Free energy of a lattice gas with plaquette interactions

Each site of the infinite square lattice is empty (0) or occupied (1). Every 2×2 block has Boltzmann weight 2 with one particle, just an adjacent pair or three particles; 1 with just a diagonal pair or four particles; and is otherwise forbidden. Bound κ = lim Z^(1/N), where Z sums these weights on a rectangle of N sites with free boundaries. The free energy per site is −kT ln κ.

Bounds are rounded outwards (lower ones down, upper ones up). Gaps and percentages come from the printed numbers.

Let λₙ and μₙ be the growth factors of Z per row on an open strip and on a cylinder, with rows of n sites. Building Z column by column instead uses a matrix S that is symmetric, because the weights are mirror symmetric. Rayleigh's principle for S, with half of a strip as trial vector, gives κ^(n−m) ≥ λₙ/λₘ for odd m < n, and tr Sⁿ gives κⁿ ≤ μₙ for even n (Calkin–Wilf).

Each growth factor is the top eigenvalue of a transfer matrix T. Rows equivalent under spatial symmetry form one class. Entry (i, j) sums the weights of all rows of class j that can follow one of class i. Rows that are forbidden, or that nothing can follow, are left out.

Strip of 1, on 0, 1: T = [1 1; 1 1], so λ₁ = 2.
Strip of 2, on 00, 01, 11: T = [0 4 2; 2 3 2; 2 4 1] has the characteristic factor x² − 5x − 12, so λ₂ = (5 + √73)/2 ≈ 6.7720.
Cylinder of 2, joined both ways round, on 00, 01, 11: T = [0 8 4; 4 5 4; 4 8 1] has the characteristic factor x² − 9x − 48, so μ₂ = (9 + √273)/2 ≈ 12.761.
Strip of 3, on 000, 001, 010, 011, 101, 111: T = [0 0 4 8 4 4; 0 4 2 6 4 4; 4 4 4 8 1 4; 4 6 4 6 2 2; 4 8 1 4 4 4; 4 8 4 4 4 1] maps (31, 30, 37, 35, 36, 36) to (716, 692, 852, 806, 829, 832), so 852/37 ≤ λ₃ ≤ 832/36. Numerically, λ₃ ≈ 23.055.
Cylinder of 3, on 000, 001, 011, 111: T = [0 0 24 8; 0 8 18 8; 8 18 12 4; 8 24 12 1] maps (32, 33, 38, 40) to (1232, 1268, 1466, 1544), so 1268/33 ≤ μ₃ ≤ 1544/40. Numerically, μ₃ ≈ 38.525.
Strip of 4, on 0000, 0001, 0010, 0011, 0101, 0110, 0111, 1001, 1011, 1111: T = [0 0 0 0 16 8 16 0 16 8; 0 0 8 8 12 4 12 0 16 8; 0 8 4 4 10 8 16 4 10 8; 0 8 4 4 12 8 12 8 8 4; 8 12 10 12 9 4 12 4 10 8; 8 8 16 16 8 4 8 2 8 4; 8 12 16 12 12 4 6 4 10 2; 0 0 8 16 8 2 8 0 16 8; 8 16 10 8 10 4 10 8 8 4; 8 16 16 8 16 4 4 8 8 1] maps (43, 44, 46, 43, 55, 50, 52, 42, 52, 54) to (3376, 3460, 3610, 3360, 4287, 3892, 4092, 3276, 4090, 4222), so 3892/50 ≤ λ₄ ≤ 4092/52. Numerically, λ₄ ≈ 78.347.
Cylinder of 4, on 0000, 0001, 0011, 0101, 0111, 1111: T = [0 0 0 32 64 16; 0 16 16 20 52 16; 0 16 36 16 32 8; 16 40 32 17 40 16; 16 52 32 20 28 4; 16 64 32 32 16 1] maps (30, 30, 25, 38, 35, 37) to (4048, 4052, 3404, 5118, 4728, 5013), so 5118/38 ≤ μ₄ ≤ 3404/25. Numerically, μ₄ ≈ 135.20.

Each eigenvalue lies between a Rayleigh quotient and the largest ratio (Tv)ᵢ/vᵢ of a positive vector (Collatz–Wielandt), and what follows uses those enclosures unrounded, or the exact values. The table skips some odd n, takes the best m, and gives the least gap so far in ln κ over the estimated entropy, Δ ≈ 0.613 per site.
n | m | κ ≥ | κ ≤ | gap/Δ | time
2 | 1 | 3.3860 | 3.5724 | 8.7% | <0.01 s
3 | 1 | 3.3951 | – | 8.3% | <0.01 s
4 | 3 | 3.3983 | 3.4100 | 0.56% | <0.01 s
5 | 3 | 3.3997 | – | 0.49% | <0.01 s
6 | 5 | 3.3999 | 3.4012 | 0.062% | <0.01 s
8 | 7 | 3.40020 | 3.40036 | 0.0077% | <0.01 s
10 | 9 | 3.400256 | 3.400281 | 0.0012% | 0.01 s
12 | 11 | 3.4002665 | 3.4002705 | 0.00019% | 0.05 s
14 | 13 | 3.40026839 | 3.40026907 | 3.3×10⁻⁵% | 0.2 s
16 | 15 | 3.40026875 | 3.40026887 | 5.8×10⁻⁶% | 0.8 s

Parity matters here: λ₃/λ₂ = 3.4044 exceeds κ and μ₃^(1/3) = 3.377 is below κ. In ln κ, the row n = 4 lies 0.094% of Δ below the best lower bound and 0.47% above the best upper one, whereas the naive λ₄^(1/4) = 2.975 lies 22% below the lower.

Altogether 1.223854472 ≤ ln κ ≤ 1.223854508. Averaging each interaction independently, like Pauling, gives κ ≈ 2 × 27/16 = 3.3750, whose logarithm lies 1.2% of Δ below the lower bound.